The one-dimensional soft-Coulomb model of [He–H–He]²⁺

Three electrons on a continuous line repel by w(r) = 1/√(r² + 1), in atomic units. Fixed nuclei of charges 2, 1 and 2 at x = −2, 0.5 and 2 attract each with v(x) = −2/√((x + 2)² + 1) − 1/√((x − 0.5)² + 1) − 2/√((x − 2)² + 1). E is the lowest doublet, and E′ the lowest quartet. Nuclear repulsion is not included.

Bounds, including those on v, orbital energies and Onsager's cost, are rounded outwards (lower ones down, upper ones up). Gaps and the percentage recovered come from the printed numbers.

Cutting the line at ±10 with Neumann conditions can only lower E, and v ≥ −0.519 outside. With one, two or three electrons out there, their repulsion dropped and the rest bounded as below, the energy is at least −4.886 − 0.519 = −5.405, −2.730 − 2 × 0.519 = −3.768 or −3 × 0.519 = −1.557. So a lower bound for |x| < 10 holds on the whole line, up to −5.405.

At the nuclei, v(−2) = −2 − 1/√7.25 − 2/√17 = −2.856, v(0.5) = −2/√7.25 − 1 − 2/√3.25 = −2.852 and v(2) = −2/√17 − 1/√3.25 − 2 = −3.040. Inside the cuts, orbitals 1 to 4 have energies of at least −2.730, −2.414, −1.947, −1.456. Dropping w gives E ≥ −2 × 2.730 − 2.414 = −7.874.

Onsager: w is positive definite, so the three electrons with countercharges 1, 0.8 and 0.9 at −2, 0.5 and 2 have energy ≥ 0, self-terms included. In place of their repulsion, v becomes −1/√((x + 2)² + 1) − 0.2/√((x − 0.5)² + 1) − 1.1/√((x − 2)² + 1), at a cost of ½(3 + 1² + 0.8² + 0.9²)w(0) + 0.72w(1.5) + 0.8w(2.5) + 0.9w(4) ≤ 3.640. The new levels inside the cuts give E ≥ −2 × 1.179 − 0.993 − 3.640 = −6.991, recovering 62% of w's effect (about 1.42).

A preliminary trial state gives E ≤ −6.45. Bazley's inequality w ≥ P[P(w + c)⁻¹P]⁻¹P − c holds for any projection P and shift c > 0. If P keeps the orbital products with energy under the cutoff −6.45 + 3c, all others stay at or above −6.45, and a finite matrix gives the bound. Projected singly, the pairs in the orbitals (1,1,2), even or odd under exchange, would trade means for harmonic means:
pair | number | ⟨w⟩ | 1/⟨1/(w + 0.2)⟩ − 0.2
(1,1) even | 1 | 0.677 | 0.607
(1,2) odd | 1.5 | 0.478 − 0.111 ≈ 0.367 | 0.339
(1,2) even | 0.5 | 0.478 + 0.111 ≈ 0.589 | 0.502
First order is about −7.874 + 0.677 + 1.5 × 0.367 + 0.5 × 0.589 ≈ −6.352. The cutoff −5.85 keeps 24 doublets and gives −6.462. The best trial state's main configurations in the first eight orbitals have these uncertified weights.
orbitals | energy | in that matrix's lowest state | in the best trial state
(1,1,2) | −2 × 2.730 − 2.414 = −7.874 | 0.8929 | 0.8890
(1,2,3) | −2.730 − 2.414 − 1.947 = −7.091 | 0.0394 | 0.0400
(1,1,3) | −2 × 2.730 − 1.947 = −7.407 | 0.0392 | 0.0383
(1,1,4) | −2 × 2.730 − 1.456 = −6.916 | 0.0179 | 0.0190
(2,3,3) | −2.414 − 2 × 1.947 = −6.308 | 0.0026 | 0.0032
(1,2,4) | −2.730 − 2.414 − 1.456 = −6.600 | 0.0026 | 0.0031
(2,2,3) | −2 × 2.414 − 1.947 = −6.775 | 0.0013 | 0.0017
all others | – | 0.0041 | 0.0057

Rayleigh–Ritz with walls at ±10 gives upper bounds, and gaps are relative to w's effect, 1.42.
c | cutoff | Neumann states | lower | upper | gap | time
0.2 | −5.85 | 24 | −6.462 | −6.448 | 0.99% | 0.13 s
0.5 | −4.95 | 76 | −6.4557 | −6.4518 | 0.27% | 0.13 s
1 | −3.45 | 264 | −6.45368 | −6.45279 | 0.063% | 0.25 s
2 | −0.45 | 1176 | −6.45315 | −6.45301 | 0.0099% | 1.7 s
With fewer states, Neumann cuts at ±3 give −6.779 inside but only −7.247 outside, and walls there give −6.014. Neumann cuts at ±5 give −6.458 inside and −6.020 outside, and walls there give −6.448. Altogether −6.45315 ≤ E ≤ −6.45301.

The same method encloses the other state.
state | bound without w (inside the cuts) | main orbitals and weight | lower | upper | minus E
lowest quartet | −7.091 | (1,2,3), 95% | −5.947335 | −5.947304 | [0.505675, 0.505846]

Moving the three nuclei gives:
spacings | nuclear repulsion | that plus E | E′ − E
1.5, 0.5 | 2w(0.5) + 2w(1.5) + 4w(2) = 4.6871 | [−3.03288, −3.03222] | [1.07798, 1.07897]
2, 1 | 2w(1) + 2w(2) + 4w(3) = 3.5736 | [−3.45647, −3.45604] | [0.74534, 0.74601]
2.5, 1.5 | 2w(1.5) + 2w(2.5) + 4w(4) = 2.822324 | [−3.63083, −3.63068] | [0.505675, 0.505846]
3, 2 | 2w(2) + 2w(3) + 4w(5) = 2.3113 | [−3.68207, −3.68138] | [0.34294, 0.34386]
4, 3 | 2w(3) + 2w(4) + 4w(7) = 1.6832 | [−3.66460, −3.66407] | [0.16250, 0.16328]
So along this path the total has a local minimum between (2.5, 1.5) and (4, 3).